Inner projections for two fermions on a ring, with van der Waals repulsion

Two spin-polarized fermions on a ring have H = ½(p₁² + p₂²) + V, with V = 5/r⁶ along the chord r, for unit radius. E is the second level with total angular momentum 1.

Bounds are rounded outwards (lower ones down, upper ones up). Gaps come from the printed numbers.

Write the state as f(r) times the free state with momenta 0 and 1. On f, H = 1/2 + K + V, and means ⟨…⟩ have the weight r²/(4 − r²)^(1/2) on [0, 2]. Here Krᵏ = ¼k(k + 2) rᵏ − k(k + 1) rᵏ⁻², so Kr = −2/r + (3/4)r, Kr² = −6 + 2r² and Kr³ = −12r + (15/4)r³. Its levels are 0, 2, 6, 12, … ⟨Krᵏ⟩ = 0 and ⟨r⟩ = μ = (16/3)/π ≈ 1.697653 give ⟨r⁻¹⟩ = (3/8)μ, ⟨r²⟩ = 3, ⟨r³⟩ = (16/5)μ, ⟨r⁴⟩ = 10, ⟨r⁵⟩ = (384/35)μ, ⟨r⁶⟩ = 35, ⟨r⁷⟩ = (4096/105)μ, ⟨r⁸⟩ = 126, ⟨r⁹⟩ = (32768/231)μ, ⟨r¹⁰⟩ = 462, ⟨r¹¹⟩ = (524288/1001)μ and ⟨r¹²⟩ = 1716.

Schwarz's inequality gives V ≥ |g⟩⟨g|/⟨g²/V⟩ for any g. Choosing g = (K − ε)f makes this weaker repulsion solvable: it lifts as many of K's levels above ε as the quadratic form G = ⟨fg⟩ + ⟨g²/V⟩ has negative directions. Try f = 1 − (1/3)r², with Kf = 2 − (2/3)r² and 1/V = r⁶/5:
⟨f²⟩ = ⟨1 − (2/3)r² + (1/9)r⁴⟩ = 1 − 2 + 10/9 = 1/9
⟨r⁶f²⟩ = ⟨r⁶ − (2/3)r⁸ + (1/9)r¹⁰⟩ = 35 − 84 + 154/3 = 7/3.
So G = (7/15)(ε − 2)² − (1/9)(ε − 2), negative from 2.000 to 2.238. Hence E − 1/2 ≥ 2.238.

At ε = 4.189, one of two levels must be lifted:
f = 1 + 5.4046r − 19.304r² + 8.6579r³
g = −10.8092/r + 111.635 − 122.4812194r + 42.256456r² − 3.8008181r³
⟨fg⟩ ≈ −10.6936
⟨g²/V⟩ ≈ 10.6893.
G ≈ −0.0043 < 0, so E − 1/2 ≥ 4.189. Bazley's projection on 2, 3, 4, 8 and 16 of K's eigenfunctions gives 2.650, 3.969, 4.215, 4.2679 and 4.274219.

Building f from the first n of 1, r, r², …, with Rayleigh–Ritz in r², r³, r⁴, …, encloses E − 1/2. Gaps are relative to V's shift of this level, about 2.27.
n | lower | upper | gap | time
3 | 3.42 | 4.42 | 44% | 20 ms
4 | 4.18 | 4.41 | 10% | 20 ms
6 | 4.251 | 4.288 | 1.6% | 30 ms
8 | 4.2721 | 4.2771 | 0.22% | 40 ms
12 | 4.27402 | 4.27442 | 0.018% | 70 ms
16 | 4.274232 | 4.274266 | 0.0015% | 0.11 s
24 | 4.27424769 | 4.27424782 | 5.7×10⁻⁶% | 0.25 s
So 4.77424769 ≤ E ≤ 4.77424782.